A ground-state bootstrap for the domain-wall-conserving Ising chain

Each site n ∈ ℤ has a spin ½, with Pauli matrices Xₙ, Yₙ, Zₙ, and

H = Σₙ [−Zₙ + XₙZₙ₊₁Xₙ₊₂ + XₙXₙ₊₁ − 0.5 Xₙ].

Without a trial state, bound ⟨XₙZₙ₊₁Xₙ₊₂⟩ and the energy per site, e, in every translation-invariant ground state.

Bounds are rounded outwards (lower ones down, upper ones up). Widths and percentages come from the printed bounds.

A ground state is stationary and no local operator A can lower its energy, so ⟨[H, A]⟩ = 0 and ⟨A†[H, A]⟩ ≥ 0. Here

[H, Xₙ] = 2i(−Yₙ + Xₙ₋₁YₙXₙ₊₁),
[H, Yₙ] = 2i(Xₙ − 0.5Zₙ + Xₙ₋₁Zₙ + ZₙXₙ₊₁ + Xₙ₋₂Zₙ₋₁Zₙ − Xₙ₋₁XₙXₙ₊₁ + ZₙZₙ₊₁Xₙ₊₂),
[H, Zₙ] = 2i(0.5Yₙ − Xₙ₋₁Yₙ − YₙXₙ₊₁ − Xₙ₋₂Zₙ₋₁Yₙ − YₙZₙ₊₁Xₙ₊₂).

A semidefinite program over locally translation-invariant density matrices on four spins gives only ⟨XₙZₙ₊₁Xₙ₊₂⟩ ≥ −1. Each line adds one equation, or the real part of one inequality, rescaled and with its strings translated to the origin. It was picked for its gain and brevity, from up to 12 violated ones tried at that step. Its value at the previous optimum and the program's new bound follow. Any last steps that gained almost nothing are left out.
- A = X₁Y₂: ⟨2Z₁ − X₁Z₂ − 2Y₁Y₂ + 2X₁Z₂X₃ + 2X₁Z₂Z₃X₄⟩ = 0 (was −2.00), and now ⟨XₙZₙ₊₁Xₙ₊₂⟩ ≥ −0.898.
- A = Y₁: ⟨2X₁ − Z₁ + 2X₁Z₂ + 2Z₁X₂ − 2X₁X₂X₃ + 2X₁Z₂Z₃ + 2Z₁Z₂X₃⟩ = 0 (was −0.42), and now ⟨XₙZₙ₊₁Xₙ₊₂⟩ ≥ −0.894.
- A = X₁Y₂X₃: ⟨2X₁ − 2X₁Z₂ − 2Z₁X₂ − 2X₁X₂X₃ + 2X₁Y₂Y₃ + X₁Z₂X₃ + 2Y₁Y₂X₃⟩ = 0 (was −0.55), and now ⟨XₙZₙ₊₁Xₙ₊₂⟩ ≥ −0.892.

Starting afresh from ⟨XₙZₙ₊₁Xₙ₊₂⟩ ≤ 1:
- A = Z₁Z₂: ⟨X₁ − 2X₁X₂ − 4X₁Z₂X₃⟩ ≥ 0 (was −4.00), and now ⟨XₙZₙ₊₁Xₙ₊₂⟩ ≤ 0.426.
- A = 2X₂ − X₁Z₂ + iZ₁Y₂: ⟨3X₁ + 2Z₁ − 4X₁X₂ + 2X₁Z₂ + 6Y₁Y₂ + Z₁X₂ − 22X₁Z₂X₃ − 6X₁Z₂Z₃X₄⟩ ≥ 0 (was −7.19), and now ⟨XₙZₙ₊₁Xₙ₊₂⟩ ≤ 0.345.
- A = 2X₂ + iY₂ + iZ₁Y₂: ⟨3X₁ + 4Z₁ − 8X₁X₂ + 2Z₁X₂ + 4Z₁Z₂ + 4X₁X₃ − 20X₁Z₂X₃ − 4Z₁X₂X₃ − 4Z₁X₂Z₃X₄⟩ ≥ 8 (was 3.88), and now ⟨XₙZₙ₊₁Xₙ₊₂⟩ ≤ 0.316.
- A = X₁X₂ + Z₁Z₂: ⟨X₁ + 2Z₁ − 2X₁X₂ + 2X₁X₂Z₃ − 6X₁Z₂X₃ + 2Z₁X₂X₃⟩ ≥ 0 (was −0.88), and now ⟨XₙZₙ₊₁Xₙ₊₂⟩ ≤ 0.266.

Starting afresh from e ≤ 1.573:
- A = X₁Y₂ + iY₁Y₂: ⟨3X₁ + 8Z₁ − 8X₁X₂ − 2Z₁X₂ − 4Z₁Z₂ − 8X₁Z₂X₃ + 4Z₁X₂X₃ + 4Z₁X₂Z₃X₄⟩ ≥ 4 (was −16.24), and now e ≤ 0.382.
- A = X₂ + 2iY₂ + iZ₁Y₂: ⟨3X₁ + 4Z₁ − 10X₁X₂ + 2Z₁X₂ + 4Z₁Z₂ − 16X₁Z₂X₃ − 4Z₁X₂X₃ − 4Z₁X₂Z₃X₄⟩ ≥ 4 (was −11.39), and now e ≤ −0.051.
- A = X₁ + iY₁ + Z₁X₂: ⟨4X₁ + 8Z₁ − 8X₁X₂ − 2Y₁Y₂ − Z₁X₂ − 8X₁Z₂X₃ − 4X₁Z₂X₄ + 2X₁Z₂Z₃X₄⟩ ≥ 8 (was 0.14), and now e ≤ −0.541.

The state may be averaged over complex conjugation and over the Pauli strings that commute with H, which settles many equations. With the remaining ones that fit the window (for single strings A within it), and the inequalities of all A on k adjacent spins, the bounds are as follows. Widths are those of e, relative to the estimate |e| ≈ 1.44878 from the trial state below.

spins | k | equations | ⟨XₙZₙ₊₁Xₙ₊₂⟩ | e | width / |e| | time
3 | 1 | 2 | −0.996 to 0.455 | −1.678 to 0.268 | 134% | 0.06 s
4 | 2 | 8 | −0.890 to 0.139 | −1.520 to −0.933 | 41% | 0.1 s
5 | 3 | 36 | −0.825 to −0.156 | −1.5078 to −1.173 | 23% | 2 s
6 | 3 | 152 | −0.809 to −0.174 | −1.501 to −1.211 | 20% | 31 s

A matrix-product state of bond dimension 32 has ⟨XₙZₙ₊₁Xₙ₊₂⟩ = −0.5465 and proves e ≤ −1.44878. On five spins:

conditions | ⟨XₙZₙ₊₁Xₙ₊₂⟩
equations only | −0.833 to 0.715
equations, k = 1 | −0.833 to 0.253
equations, k = 2 | −0.833 to 0.083
equations, k = 3 | −0.825 to −0.156
e ≤ −1.44878 only | −0.833 to −0.324
equations, k = 3, e ≤ −1.44878 | −0.730 to −0.370

The interval from commutators, of width 0.669, is 1.3 times wider than the one from the trial energy, of width 0.509. On five spins positivity alone gives e ≥ −1.5094, and commutators raise that to −1.5078, closing about 3% of its gap to −1.44878. Without a trial state, the best bounds are −0.809 ≤ ⟨XₙZₙ₊₁Xₙ₊₂⟩ ≤ −0.174 and −1.501 ≤ e ≤ −1.211. They come from the first table's row for six spins. The programs' certificates are not printed.